From DQG towards DQG+T1+T2, one inequality at a time: HBeNH₂ with Be–H1 at 1.6 Å, (4e, 5o)

The model geometry is planar C2v, with these bond lengths in Å: Be–N 1.51; Be–H1 1.34; N–H2, N–H3 1.01. Angles: N–Be–H1 180°, H2–N–Be 125°. From there Be–H1 is set to 1.6 Å, the pieces moving rigidly. H is the Coulomb Hamiltonian of 4 electrons in the 5 natural orbitals of a ¹A₁ CASSCF/def2-SVP solution, with 5 inner orbitals (4 a₁, 1 b₂) kept full. This finite model is defined by its integrals in double precision, and its lower bounds say nothing about the continuum.

Orbitals (C2v labels; main atomic weights; outer means beyond the valence shells):
1 (b₁): N 2pπ
2 (a₁): σ(Be–H1); H1 1s 67%, Be 2s 24%
3 (a₁): σ*(Be–H1); Be 2s 42%, H1 1s 32%
4 (b₁): π*(Be–N); Be 2p 58%, N 2p 8%, non-valence 34%
5 (b₂): partly outer H1 p

The determinant Φ with occupations |22000⟩ lies at −70.7805 hartree. E is H's lowest singlet eigenvalue, in millihartree (mEh) from there, and −E will be called the correlation energy. Starting from the DQG lower bound, how much does each short violated inequality of type T1 or T2 buy?

Energy bounds are rounded outwards (lower ones down, upper ones up). The gaps and percentages that follow come from the printed numbers, and are rounded up where marked ≤.

⟨H⟩ is linear in the one- and two-electron density matrices (the moments), so its minimum under conditions that every state obeys is a lower bound, here certified in interval arithmetic. The minimizing moments are called the optimum. With annihilators a, occupations n = a†a and their total N, ⟨B†B⟩ ≥ 0 for any linear combination B of monomials aa (D), a†a† (Q) or a†a (G). For aaa (T1) or a†aa (T2), the three-electron terms cancel in ⟨B†B + BB†⟩ ≥ 0. The moments are spin-invariant, and obey the sum rules ⟨X(N − 4)⟩ = ⟨XS_z⟩ = 0 for X = 1 or a†a.

Full CI (18 ¹A₁ functions) gives a state Ψ with the leading weights |22000⟩ 0.972, |20200⟩ 0.016, |02020⟩ 0.0097, |20002⟩ 0.0014 and occupations 1.980, 1.964, 0.033, 0.020, 0.003. Ψ proves E ≤ −33.7402 and is numerically exact, so a lower bound's gap to that is its own slack. DQG gives E ≥ −34.003, a gap of 0.78% of the correlation energy, and DQG+T1+T2 gives E ≥ −33.7404 (≤ 0.00060%, in 0.2 s). Each step below finds a few monomials that expose a violation in the last optimum, imposes the condition on all their combinations (a small block of its matrix), and minimizes again. Progress is given as a share of the way from DQG to DQG+T1+T2. Moments are uncertified, and those of the DQG optimum include the occupations 1.980, 1.964, 0.033, 0.020, 0.003.

Step 1. The optimum violates T2 on orbitals 1 [N 2pπ], 2 [σ(Be–H1)] and 3 [σ*(Be–H1)]. Take B₁ = a†₁↓a₃↓a₃↑ and B₂ = a†₁↓a₂↓a₂↑ (braces are anticommutators).
rounded mean of | Ψ | DQG
{B₁†, B₁} = (1−n₁↓)n₃↑n₃↓ + n₁↓(1−n₃↑)(1−n₃↓) = n₁↓ − n₁↓n₃↑ − n₁↓n₃↓ + n₃↑n₃↓ | 0.9739 | 0.9862
{B₂†, B₂} = (1−n₁↓)n₂↑n₂↓ + n₁↓(1−n₂↑)(1−n₂↓) | 0.0274 | 0.0123
{B₁†, B₂} = [(1−n₁↓) + n₁↓]a†₃↑a†₃↓a₂↓a₂↑ = a†₃↑a†₃↓a₂↓a₂↑ | −0.1269 | −0.1270
In the last column the cross term's size exceeds the Cauchy–Schwarz limit √(0.9862×0.0123) = 0.1101. For B = B₁ + 6B₂, ⟨B†B + BB†⟩ = 0.9862 + 36×0.0123 − 12×0.1270 = −0.0950, against 0.4375 in Ψ. Then E ≥ −33.985, up by 0.018, and 6.9% of the way.

Step 2. The optimum violates T1 on orbitals 1 [N 2pπ], 4 [π*(Be–N)] and 5 [partly outer H1 p]. Take B₁ = a₅↑a₄↓a₄↑ and B₂ = a₅↑a₁↓a₁↑.
rounded mean of | Ψ | after step 1
{B₁†, B₁} = n₄↑n₄↓n₅↑ + (1−n₄↑)(1−n₄↓)(1−n₅↑) = 1 − n₄↑ − n₄↓ − n₅↑ + n₄↑n₄↓ + n₄↑n₅↑ + n₄↓n₅↑ | 0.9885 | 0.9913
{B₂†, B₂} = n₁↑n₁↓n₅↑ + (1−n₁↑)(1−n₁↓)(1−n₅↑) | 0.0114 | 0.0087
{B₁†, B₂} = [n₅↑ + (1−n₅↑)]a†₄↑a†₄↓a₁↓a₁↑ = a†₄↑a†₄↓a₁↓a₁↑ | −0.0991 | −0.0994
In the last column the cross term's size exceeds the Cauchy–Schwarz limit √(0.9913×0.0087) = 0.0929. For B = B₁ + 9B₂, ⟨B†B + BB†⟩ = 0.9913 + 81×0.0087 − 18×0.0994 = −0.0932, against 0.1281 in Ψ. Then E ≥ −33.985, with no visible gain.

Step 3. The optimum violates T2 on orbitals 2 [σ(Be–H1)], 3 [σ*(Be–H1)] and 4 [π*(Be–N)]. Take B₁ = a†₃↓a₂↓a₂↑, B₂ = n₃↓a₃↑ and B₃ = n₄↑a₃↑, with {B₁†, B₃} = 0.
rounded mean of | Ψ | after step 2
{B₁†, B₁} = n₂↑n₂↓(1−n₃↓) + (1−n₂↑)(1−n₂↓)n₃↓ = n₃↓ + n₂↑n₂↓ − n₂↑n₃↓ − n₂↓n₃↓ | 0.9984 | 0.9985
{B₂†, B₂} = n₃↑n₃↓ + (1−n₃↑)n₃↓ | 0.0165 | 0.0165
{B₃†, B₃} = n₃↑n₄↑ + (1−n₃↑)n₄↑ | 0.0100 | 0.0101
{B₁†, B₂} = a†₂↑a†₂↓a₃↓a†₃↓a₃↓a₃↑ = a†₂↑a†₂↓a₃↓a₃↑ | −0.1269 | −0.1269
{B₂†, B₃} = n₃↑n₃↓n₄↑ + (1−n₃↑)n₃↓n₄↑ = n₃↓n₄↑ | 0.0002 | 0.0051
For B = B₁ + 7B₂ − 3B₃, the last column gives ⟨B†B + BB†⟩ = 0.9985 + 49×0.0165 + 9×0.0101 − 14×0.1269 − 42×0.0051 = −0.0929, against 0.1119 in Ψ. Then E ≥ −33.956, up by 0.029, and 18% of the way.

Step 4. The optimum violates T2 on orbitals 1 [N 2pπ], 2 [σ(Be–H1)], 3 [σ*(Be–H1)] and 4 [π*(Be–N)]. Take B₁ = a†₂↑a₃↑a₁↑ and B₂ = a†₃↓a₄↓a₃↑.
rounded mean of | Ψ | after step 3
{B₁†, B₁} = n₁↑(1−n₂↑)n₃↑ + (1−n₁↑)n₂↑(1−n₃↑) = n₂↑ − n₁↑n₂↑ + n₁↑n₃↑ − n₂↑n₃↑ | 0.0260 | 0.0218
{B₂†, B₂} = n₃↑(1−n₃↓)n₄↓ + (1−n₃↑)n₃↓(1−n₄↓) | 0.0001 | 0.0000
{B₁†, B₂} = −[n₃↑ + (1−n₃↑)]a†₁↑a†₃↓a₄↓a₂↑ = −a†₁↑a†₃↓a₄↓a₂↑ | 0.0013 | 0.0027
In the last column B₂ has a mean square of about zero, which by Cauchy–Schwarz leaves no room for such a cross term. For B = B₁ − 6B₂, ⟨B†B + BB†⟩ = 0.0218 + 36×0.0000 − 12×0.0027 = −0.0106, against 0.0140 in Ψ. Then E ≥ −33.858, up by 0.098, and 55% of the way.

Step 5. The optimum violates T2 on orbitals 1 [N 2pπ], 2 [σ(Be–H1)], 3 [σ*(Be–H1)] and 4 [π*(Be–N)]. Take B₁ = a†₄↓a₃↑a₁↓ and B₂ = a†₄↓a₄↑a₂↓.
rounded mean of | Ψ | after step 4
{B₁†, B₁} = n₁↓n₃↑(1−n₄↓) + (1−n₁↓)(1−n₃↑)n₄↓ = n₄↓ + n₁↓n₃↑ − n₁↓n₄↓ − n₃↑n₄↓ | 0.02601 | 0.02500
{B₂†, B₂} = n₂↓n₄↑(1−n₄↓) + (1−n₂↓)(1−n₄↑)n₄↓ | 0.00009 | 0.00002
{B₁†, B₂} = [(1−n₄↓) + n₄↓]a†₁↓a†₃↑a₄↑a₂↓ = a†₁↓a†₃↑a₄↑a₂↓ | −0.00131 | −0.00211
In the last column the cross term's size exceeds the Cauchy–Schwarz limit √(0.02500×0.00002) = 0.00071. For B = B₁ + 8B₂, ⟨B†B + BB†⟩ = 0.02500 + 64×0.00002 − 16×0.00211 = −0.00748, against 0.01081 in Ψ. Then E ≥ −33.812, up by 0.046, and 73% of the way.

Step 6. The optimum violates T2 on orbitals 1 [N 2pπ], 4 [π*(Be–N)] and 5 [partly outer H1 p]. Take B₁ = a†₁↓a₅↑a₄↓, B₂ = a†₄↑a₅↑a₁↑ and B₃ = a†₅↓a₄↓a₁↑.
rounded mean of | Ψ | after step 5
{B₁†, B₁} = (1−n₁↓)n₄↓n₅↑ + n₁↓(1−n₄↓)(1−n₅↑) = n₁↓ − n₁↓n₄↓ − n₁↓n₅↑ + n₄↓n₅↑ | 0.98856 | 0.98993
{B₂†, B₂} = n₁↑(1−n₄↑)n₅↑ + (1−n₁↑)n₄↑(1−n₅↑) | 0.01137 | 0.00996
{B₃†, B₃} = n₁↑n₄↓(1−n₅↓) + (1−n₁↑)(1−n₄↓)n₅↓ | 0.00003 | 0.00003
{B₁†, B₂} = [n₅↑ + (1−n₅↑)]a†₄↑a†₄↓a₁↓a₁↑ = a†₄↑a†₄↓a₁↓a₁↑ | −0.09910 | −0.09908
{B₁†, B₃} = [n₄↓ + (1−n₄↓)]a†₅↑a†₅↓a₁↓a₁↑ = a†₅↑a†₅↓a₁↓a₁↑ | −0.00018 | −0.00016
{B₂†, B₃} = [n₁↑ + (1−n₁↑)]a†₅↑a†₅↓a₄↓a₄↑ = a†₅↑a†₅↓a₄↓a₄↑ | 0.00013 | 0.00028
For B = B₁ + 9B₂ − 9B₃, the last column gives ⟨B†B + BB†⟩ = 0.98993 + 81×0.00996 + 81×0.00003 − 18×0.09908 + 18×0.00016 − 162×0.00028 = −0.02680, against 0.11034 in Ψ. Then E ≥ −33.803, up by 0.009, and 76% of the way.

Step 7. The optimum violates T2 on orbitals 1 [N 2pπ], 2 [σ(Be–H1)], 3 [σ*(Be–H1)] and 4 [π*(Be–N)]. Take B₁ = a†₃↓a₄↑a₂↑, B₂ = a†₄↓a₄↑a₁↑ and B₃ = a†₄↓a₃↑a₂↑.
rounded mean of | Ψ | after step 6
{B₁†, B₁} = n₂↑(1−n₃↓)n₄↑ + (1−n₂↑)n₃↓(1−n₄↑) = n₃↓ − n₂↑n₃↓ + n₂↑n₄↑ − n₃↓n₄↑ | 0.02597 | 0.02280
{B₂†, B₂} = n₁↑n₄↑(1−n₄↓) + (1−n₁↑)(1−n₄↑)n₄↓ | 0.00007 | 0.00009
{B₃†, B₃} = n₂↑n₃↑(1−n₄↓) + (1−n₂↑)(1−n₃↑)n₄↓ | 0.00002 | 0.00001
{B₁†, B₂} = −[n₄↑ + (1−n₄↑)]a†₂↑a†₄↓a₃↓a₁↑ = −a†₂↑a†₄↓a₃↓a₁↑ | 0.00131 | 0.00156
{B₁†, B₃} = −[n₂↑ + (1−n₂↑)]a†₄↑a†₄↓a₃↓a₃↑ = −a†₄↑a†₄↓a₃↓a₃↑ | −0.00047 | −0.00105
{B₂†, B₃} = [(1−n₄↓) + n₄↓]a†₁↑a†₄↑a₃↑a₂↑ = a†₁↑a†₄↑a₃↑a₂↑ | −0.00002 | 0.00005
For B = B₁ − 5B₂ + 6B₃, the last column gives ⟨B†B + BB†⟩ = 0.02280 + 25×0.00009 + 36×0.00001 − 10×0.00156 − 12×0.00105 − 60×0.00005 = −0.00579, against 0.01090 in Ψ. Then E ≥ −33.788, up by 0.015, and 82% of the way.

Step 8. The optimum violates T2 on orbitals 1 [N 2pπ], 2 [σ(Be–H1)] and 3 [σ*(Be–H1)]. Take B₁ = a†₃↓a₂↓a₂↑, B₂ = n₁↑a₃↑, B₃ = n₂↓a₃↑ and B₄ = n₃↓a₃↑, with {B₁†, B₂} = 0.
rounded mean of | Ψ | after step 7
{B₁†, B₁} = n₂↑n₂↓(1−n₃↓) + (1−n₂↑)(1−n₂↓)n₃↓ = n₃↓ + n₂↑n₂↓ − n₂↑n₃↓ − n₂↓n₃↓ | 0.99843 | 0.99837
{B₂†, B₂} = n₁↑n₃↑ + n₁↑(1−n₃↑) | 0.99003 | 0.99001
{B₃†, B₃} = n₂↓n₃↑ + n₂↓(1−n₃↑) | 0.98208 | 0.98205
{B₄†, B₄} = n₃↑n₃↓ + (1−n₃↑)n₃↓ | 0.01645 | 0.01647
{B₁†, B₃} = −a†₂↓a₃↑a₂↓a†₂↑a†₂↓a₃↓ = −a†₂↑a†₂↓a₃↓a₃↑ | 0.12690 | 0.12699
{B₁†, B₄} = a†₂↑a†₂↓a₃↓a†₃↓a₃↓a₃↑ = a†₂↑a†₂↓a₃↓a₃↑ | −0.12690 | −0.12699
{B₂†, B₃} = n₁↑n₂↓n₃↑ + n₁↑n₂↓(1−n₃↑) = n₁↑n₂↓ | 0.97233 | 0.97415
{B₂†, B₄} = n₁↑n₃↑n₃↓ + n₁↑(1−n₃↑)n₃↓ = n₁↑n₃↓ | 0.01628 | 0.01470
{B₃†, B₄} = n₂↓n₃↑n₃↓ + n₂↓(1−n₃↑)n₃↓ = n₂↓n₃↓ | 0.00003 | 0.00003
For B = 6B₁ + 8B₂ − 9B₃ + 39B₄, the last column gives ⟨B†B + BB†⟩ = 36×0.99837 + 64×0.99001 + 81×0.98205 + 1521×0.01647 − 108×0.12699 − 468×0.12699 − 144×0.97415 + 624×0.01470 − 702×0.00003 = −0.37322, against 0.90207 in Ψ. Then E ≥ −33.786, up by 0.002, and 83% of the way.

Some later steps, taken in the same way:
step | type | the block's lowest eigenvalue | E ≥ | of the way | gap over −E
10 | T1 | −0.000037 | −33.771 | 88% | 0.091%
15 | T2 | −0.000008 | −33.757 | 94% | 0.050%
20 | T2 | −0.000006 | −33.752 | 96% | 0.035%
30 | T2 | −0.000004 | −33.746 | 98% | 0.017%
37 | T2 | −0.000003 | −33.744 | 99% | 0.011%

At step 10, withdrawing the block of step 1, 2, 3, 4, 5, 6, 7 or 8 would cost under 0.001, under 0.001, under 0.001, 0.004, under 0.001, 0.005, 0.020 or 0.002 mEh. After step 37 the search finds nothing more to add. After step 37, the whole matrix still has an eigenvalue of −0.00008 in T2.